An image state outside a metal in a parallel magnetic field

The image charge is 1, and its plane lies β = 3 behind the wall, so v = 0.25/(z + 3). In atomic units H = −½ d²/dz² + V on the continuum z > 0, with a hard wall at 0 and V = −v + 0.0008z², for B = 0.04 and an orbit centred on the wall. Enclose E, the second level.

Bounds are rounded outwards (lower ones down, upper ones up), and coefficients so as to lower each tangent and raise the parabola. Gaps and percentages come from the printed numbers.

Near 0, v ≈ 1/12 − (1/36)z, and far out v ≈ 0.25/z − 0.75/z². Since V ≥ −0.25/z, the Coulomb level with one node, n = 2, gives E ≥ −0.25²/(2·2²) = −1/128. V is convex in 1/z, so it lies above its tangent at z = 6.7, 0.0997 − 0.6005/z. Hence E ≥ 0.0997 − 0.6005²/(2·2²) ≥ 0.0546. V is concave in z², so it lies below the parabola −0.02864 + 0.0008965z² that touches at z = 9. Its frequency is ω = √0.001793, so E ≤ −0.02864 + 3.5ω ≤ 0.11957.

Some values, each from the unrounded v:
z | z·v | V | tangent | parabola
0.2 | 0.0156 | −0.0781 | −2.90 | −0.0286
0.8 | 0.0526 | −0.0653 | −0.651 | −0.0281
2 | 0.100 | −0.0468 | −0.201 | −0.0251
4 | 0.143 | −0.0229 | −0.0504 | −0.0143
6 | 0.167 | 0.00102 | −3.83e-4 | 0.00363
8 | 0.182 | 0.0285 | 0.0246 | 0.0287
10 | 0.192 | 0.0608 | 0.0397 | 0.0610
20 | 0.217 | 0.309 | 0.0697 | 0.330
40 | 0.233 | 1.27 | 0.0847 | 1.41

Temple's E ≥ ⟨H⟩ − variance/(ρ − ⟨H⟩) needs a floor ρ under all but two levels. The tangent at z = 8.6, with n = 3, gives 0.1719 − 1.156²/(2·3²) ≥ 0.0976, which is below E. Counting nodes in a staircase below V gives ρ = 0.1941.

Lehmann's and Ritz's bounds from z (1 + αz)exp(−αz), with a geometric sequence of α chosen afresh in each row. The moments (uncertified) are Ritz's, and the variance is that of the mixture with the highest Temple bound. Gaps are relative to the last ⟨v⟩.
functions | first α | ratio | ⟨z⟩ | ⟨v⟩ | variance | lower | upper | gap/⟨v⟩ | seconds, given the α
2 | 0.33 | 1.3 | 9.51 | 0.0253 | 0.0036 | 0.074 | 0.132 | 2.2 | 0.02
3 | 0.46 | 1.2 | 8.21 | 0.0270 | 0.0011 | 0.104 | 0.118 | 0.53 | 0.02
4 | 0.5 | 1.2 | 8.44 | 0.0261 | 3.9e-4 | 0.1110 | 0.1158 | 0.18 | 0.03
6 | 0.4 | 1.2 | 8.29 | 0.0262 | 9.5e-5 | 0.11334 | 0.11426 | 0.035 | 0.03
9 | 0.5 | 1.2 | 8.24 | 0.0262 | 3.7e-5 | 0.11383 | 0.11399 | 0.0061 | 0.05
13 | 0.2 | 1.2 | 8.25 | 0.0262 | 8.0e-7 | 0.1139604 | 0.1139688 | 3.2e-4 | 0.07
18 | 0.1 | 1.2 | 8.24 | 0.0262 | 3.5e-7 | 0.1139649 | 0.1139682 | 1.3e-4 | 0.09

So 0.1139649 ≤ E ≤ 0.1139682. Half of the variance comes from z < 16 with two functions, and from z < 12 with 18. Relative to ⟨v⟩, the earlier lower bounds fall short of the best upper one by 465% (Coulomb) and 227% (tangent).

Some low levels:
level | tangent | parabola | lower | upper
1 | 0.00743 | 0.03192 | 0.027851 | 0.027859
2 | 0.0546 | 0.11957 | 0.113964 | 0.113969
3 | 0.0976 | 0.203 | 0.19690 | 0.19709
No close enclosure was found for one more case.